Which excitation classes a density-matrix bound needs: HPB⁻ with B–P at 3 Å, (8e, 8o)

The model geometry is Cs, with these bond lengths in Å: B–P 1.79; P–H 1.49. Angle: H–P–B 57°. From there B–P is set to 3 Å, the pieces moving rigidly. H is the Coulomb Hamiltonian of 8 electrons in the 8 natural orbitals of a ¹A′ CASSCF/cc-pVDZ solution, with 7 inner orbitals (6 a′, 1 a″) kept full. This finite model is defined by its integrals in double precision, and its lower bounds say nothing about the continuum.

Orbitals (Cs labels; main atomic weights):
1 (a′): σ(P–H); P 3p 49%, H 1s 48%
2 (a′): B 2s
3 (a′): σ(B–P); P 3p 64%, B 2p 30%
4 (a″): π(B–P); P 3p 71%, B 2p 27%
5 (a″): π*(B–P); B 2p 71%, P 3p 28%
6 (a′): σ*(B–P); B 2p 69%, P 3p 28%
7 (a′): B 2p
8 (a′): σ*(P–H); H 1s 47%, P 3p 45%

The determinant Φ with occupations |22220000⟩ lies at −365.7365 hartree. E is H's lowest singlet eigenvalue, in millihartree (mEh) from there, and −E will be called the correlation energy. If operators are sorted by whether each index is filled or empty in Φ, which classes tighten the lower bound?

Energy bounds are rounded outwards (lower ones down, upper ones up). The gaps and percentages that follow come from the printed numbers.

⟨H⟩ is linear in the one- and two-electron density matrices (the moments), so its minimum under conditions that every state obeys is a lower bound, here certified in interval arithmetic. The minimizing moments are called the optimum. With annihilators a, occupations n = a†a and their total N, ⟨B†B⟩ ≥ 0 for any linear combination B of monomials aa (D), a†a† (Q) or a†a (G). For aaa (T1) or a†aa (T2), the three-electron terms cancel in ⟨B†B + BB†⟩ ≥ 0. The moments are spin-invariant, and obey the sum rules ⟨X(N − 8)⟩ = ⟨XS_z⟩ = 0 for X = 1 or a†a.

Full CI (924 ¹A′ functions) gives a state Ψ with the leading weights |22220000⟩ 0.747, |22202000⟩ 0.079, |22111100⟩ 0.055, |22020200⟩ 0.024, |20220020⟩ 0.016, |22102100⟩ 0.011 and occupations 1.966, 1.918, 1.848, 1.730, 0.283, 0.160, 0.063, 0.032. Another singlet lies only about 48 mEh higher, so an optimum may resemble a mixture of states more than Ψ. Ψ proves E ≤ −142.79 and is numerically exact, so a lower bound's gap to that is its own slack. DQG gives E ≥ −167.2 in 0.5 s, a gap of 24.41 mEh, or 17% of the correlation energy.

Write o for an annihilator on the filled orbitals 1, 2, 3 and 4, and v for one on the empty 5, 6, 7 and 8. The column Φ has ⟨B†B⟩, or ⟨B†B + BB†⟩, in Φ for a monomial B on distinct spin orbitals. Moments are uncertified. Barring one class of monomials from the B of DQG gives:
class | monomials | Φ | E ≥ without it | factor on the gap
oo (D) | C(8,2) = 28 | 1 | −169.9 | ×1.11
ov (D) | 8×8 = 64 | 0 | −168.3 | ×1.05
vv (D) | C(8,2) = 28 | 0 | −170.3 | ×1.13
o†o† (Q) | C(8,2) = 28 | 0 | −190.7 | ×1.96
o†v† (Q) | 8×8 = 64 | 0 | −183.6 | ×1.67
v†v† (Q) | C(8,2) = 28 | 1 | −188.9 | ×1.89
o†o (G) | 8×8 = 64 | 0 | −900 | ×31.0
o†v (G) | 8×8 = 64 | 0 | −714 | ×23.4
v†o (G) | 8×8 = 64 | 1 | −589 | ×18.3
v†v (G) | 8×8 = 64 | 0 | −1003 | ×35.2

Without vv, the optimum violates D, for example on orbitals 2 [B 2s], 6 [σ*(B–P)] and 7 [B 2p]. Take B₁ = a₂↓a₂↑, B₂ = a₆↓a₆↑ and B₃ = a₇↓a₇↑.
rounded mean of | Ψ | optimum
B₁†B₁ = n₂↑n₂↓ | 0.951 | 0.935
B₂†B₂ = n₆↑n₆↓ | 0.038 | 0.059
B₃†B₃ = n₇↑n₇↓ | 0.029 | 0.027
B₁†B₂ = a†₂↑a†₂↓a₆↓a₆↑ | −0.072 | −0.107
B₁†B₃ = a†₂↑a†₂↓a₇↓a₇↑ | −0.139 | −0.132
B₂†B₃ = a†₆↑a†₆↓a₇↓a₇↑ | 0.014 | −0.037
For B = B₁ + 2B₂ + 3B₃, the last column gives ⟨B†B⟩ = 0.935 + 4×0.059 + 9×0.027 − 4×0.107 − 6×0.132 − 12×0.037 = −0.250, against 0.410 in Ψ.

Without o†o†, the optimum violates Q, for example on orbitals 3 [σ(B–P)], 4 [π(B–P)] and 5 [π*(B–P)]. Take B₁ = a†₅↑a†₅↓, B₂ = a†₄↑a†₄↓ and B₃ = a†₃↑a†₃↓.
rounded mean of | Ψ | optimum
B₁†B₁ = (1−n₅↑)(1−n₅↓) = 1 − n₅↑ − n₅↓ + n₅↑n₅↓ | 0.822 | 0.772
B₂†B₂ = (1−n₄↑)(1−n₄↓) = 1 − n₄↑ − n₄↓ + n₄↑n₄↓ | 0.098 | 0.099
B₃†B₃ = (1−n₃↑)(1−n₃↓) = 1 − n₃↑ − n₃↓ + n₃↑n₃↓ | 0.032 | 0.051
B₁†B₂ = a₅↓a₅↑a†₄↑a†₄↓ = a†₄↑a†₄↓a₅↓a₅↑ | −0.254 | −0.280
B₁†B₃ = a₅↓a₅↑a†₃↑a†₃↓ = a†₃↑a†₃↓a₅↓a₅↑ | −0.020 | −0.047
B₂†B₃ = a₄↓a₄↑a†₃↑a†₃↓ = a†₃↑a†₃↓a₄↓a₄↑ | 0.009 | −0.072
For B = B₁ + 2B₂ + 2B₃, the last column gives ⟨B†B⟩ = 0.772 + 4×0.099 + 4×0.051 − 4×0.280 − 4×0.047 − 8×0.072 = −0.512, against 0.318 in Ψ.

Without v†v, the optimum violates G, for example on orbitals 3 [σ(B–P)], 6 [σ*(B–P)] and 8 [σ*(P–H)]. Take B₁ = a†₃↑a₈↓ and B₂ = a†₆↑a₈↓.
rounded mean of | Ψ | optimum
B₁†B₁ = (1−n₃↑)n₈↓ = n₈↓ − n₃↑n₈↓ | 0.002 | 0.198
B₂†B₂ = (1−n₆↑)n₈↓ = n₈↓ − n₆↑n₈↓ | 0.014 | −0.045
B₁†B₂ = −n₈↓a†₆↑a₃↑ | 0.000 | 0.290
The last column's −0.045 for B₂ is already impossible, and the cross term makes it worse. For B = B₁ − B₂, ⟨B†B⟩ = 0.198 − 0.045 − 2×0.290 = −0.427, against 0.016 in Ψ.

Now add one three-index class to DQG. An eigenvalue is the least value of a condition's mean square over B with coefficients of norm 1, here at the DQG optimum (– if above −10⁻⁵).
class | monomials | Φ | eigenvalue | E ≥ | gap closed
ooo (T1) | C(8,3) = 56 | 1 | – | −167.2 | 0%
oov (T1) | C(8,2)×8 = 224 | 0 | −0.013 | −165.8 | 5.7%
ovv (T1) | 8×C(8,2) = 224 | 0 | −0.018 | −166.1 | 4.5%
vvv (T1) | C(8,3) = 56 | 1 | – | −167.2 | 0%
o†oo (T2) | 8×C(8,2) = 224 | 0 | −0.0052 | −166.4 | 3.3%
o†ov (T2) | 8×8×8 = 512 | 0 | −0.018 | −164.6 | 11%
o†vv (T2) | 8×C(8,2) = 224 | 1 | – | −167.2 | 0%
v†oo (T2) | 8×C(8,2) = 224 | 1 | – | −167.2 | 0%
v†ov (T2) | 8×8×8 = 512 | 0 | −0.014 | −165.0 | 9.0%
v†vv (T2) | 8×C(8,2) = 224 | 0 | −0.0060 | −167.0 | 0.8%

Within o†ov, the DQG optimum violates T2, for example on orbitals 1 [σ(P–H)], 4 [π(B–P)], 5 [π*(B–P)] and 7 [B 2p]. Take B₁ = a†₁↓a₇↑a₄↑ and B₂ = a†₁↓a₅↑a₁↑ (braces are anticommutators).
rounded mean of | Ψ | DQG
{B₁†, B₁} = (1−n₁↓)n₄↑n₇↑ + n₁↓(1−n₄↑)(1−n₇↑) = n₁↓ − n₁↓n₄↑ − n₁↓n₇↑ + n₄↑n₇↑ | 0.1274 | 0.1489
{B₂†, B₂} = n₁↑(1−n₁↓)n₅↑ + (1−n₁↑)n₁↓(1−n₅↑) | 0.0039 | 0.0034
{B₁†, B₂} = [(1−n₁↓) + n₁↓]a†₄↑a†₇↑a₅↑a₁↑ = a†₄↑a†₇↑a₅↑a₁↑ | 0.0095 | 0.0306
In the last column the cross term's size exceeds the Cauchy–Schwarz limit √(0.1489×0.0034) = 0.0225. For B = B₁ − 4B₂, ⟨B†B + BB†⟩ = 0.1489 + 16×0.0034 − 8×0.0306 = −0.0415, against 0.1138 in Ψ. Alone, this 2×2 block gains next to nothing.

Two classes in the same B also bring their cross terms. The best six of the 21 pairs within T1 or T2:
pair | their separate shares | E ≥ | gap closed
o†ov with v†ov | 11% and 9.0% | −159.53 | 31%
oov with ovv | 5.7% and 4.5% | −160.01 | 29%
o†oo with o†ov | 3.3% and 11% | −161.52 | 23%
o†oo with v†ov | 3.3% and 9.0% | −162.19 | 21%
o†ov with v†vv | 11% and 0.8% | −162.9 | 18%
o†ov with v†oo | 11% and 0% | −163.5 | 15%

Across o†ov and v†ov, the DQG optimum violates T2, for example on orbitals 4 [π(B–P)], 5 [π*(B–P)] and 7 [B 2p]. Take B₁ = a†₄↓a₅↑a₄↑ and B₂ = a†₇↓a₇↑a₄↑.
rounded mean of | Ψ | DQG
{B₁†, B₁} = n₄↑(1−n₄↓)n₅↑ + (1−n₄↑)n₄↓(1−n₅↑) = n₄↓ − n₄↑n₄↓ + n₄↑n₅↑ − n₄↓n₅↑ | 0.0067 | 0.0221
{B₂†, B₂} = n₄↑n₇↑(1−n₇↓) + (1−n₄↑)(1−n₇↑)n₇↓ | 0.0023 | 0.0005
{B₁†, B₂} = [n₄↑ + (1−n₄↑)]a†₅↑a†₇↓a₇↑a₄↓ = a†₅↑a†₇↓a₇↑a₄↓ | 0.0000 | −0.0049
In the last column the cross term's size exceeds the Cauchy–Schwarz limit √(0.0221×0.0005) = 0.0033. For B = B₁ + 4B₂, ⟨B†B + BB†⟩ = 0.0221 + 16×0.0005 − 8×0.0049 = −0.0091, against 0.0435 in Ψ. Alone, this 2×2 block gains next to nothing.

Across oov and ovv, the DQG optimum violates T1, for example on orbitals 2 [B 2s], 3 [σ(B–P)], 4 [π(B–P)], 5 [π*(B–P)] and 6 [σ*(B–P)]. Take B₁ = a₆↑a₅↑a₄↑ and B₂ = a₆↑a₃↑a₂↑.
rounded mean of | Ψ | DQG
{B₁†, B₁} = n₄↑n₅↑n₆↑ + (1−n₄↑)(1−n₅↑)(1−n₆↑) = 1 − n₄↑ − n₅↑ − n₆↑ + n₄↑n₅↑ + n₄↑n₆↑ + n₅↑n₆↑ | 0.002 | 0.006
{B₂†, B₂} = n₂↑n₃↑n₆↑ + (1−n₂↑)(1−n₃↑)(1−n₆↑) | 0.004 | 0.001
{B₁†, B₂} = [n₆↑ + (1−n₆↑)]a†₄↑a†₅↑a₃↑a₂↑ = a†₄↑a†₅↑a₃↑a₂↑ | 0.000 | −0.009
In the last column the cross term's size exceeds the Cauchy–Schwarz limit √(0.006×0.001) = 0.002. For B = B₁ + B₂, ⟨B†B + BB†⟩ = 0.006 + 0.001 − 2×0.009 = −0.011, against 0.006 in Ψ. Alone, this 2×2 block gains next to nothing.

From the best pair, classes are added according to the eigenvalue that they expose at the last optimum.
added | eigenvalue | spin-adapted operators | E ≥ | gap over −E | DQG gap closed | seconds
o†ov, v†ov | −0.021 | 384 | −159.53 | 12% | 31% | 1.1
v†oo | −0.010 | 472 | −157.64 | 10% | 39% | 1.3
v†vv | −0.012 | 560 | −155.11 | 8.6% | 50% | 1.8
o†vv | −0.013 | 648 | −152.31 | 6.7% | 61% | 2.5
o†oo | −0.012 | 736 | −147.81 | 3.5% | 79% | 4.1
ooo, oov, ovv, vvv | not calculated | 960 | −147.78 | 3.5% | 80% | 4.2

With 40% of the operators, o†ov and v†ov bring 39% of what all of T1 and T2 bring.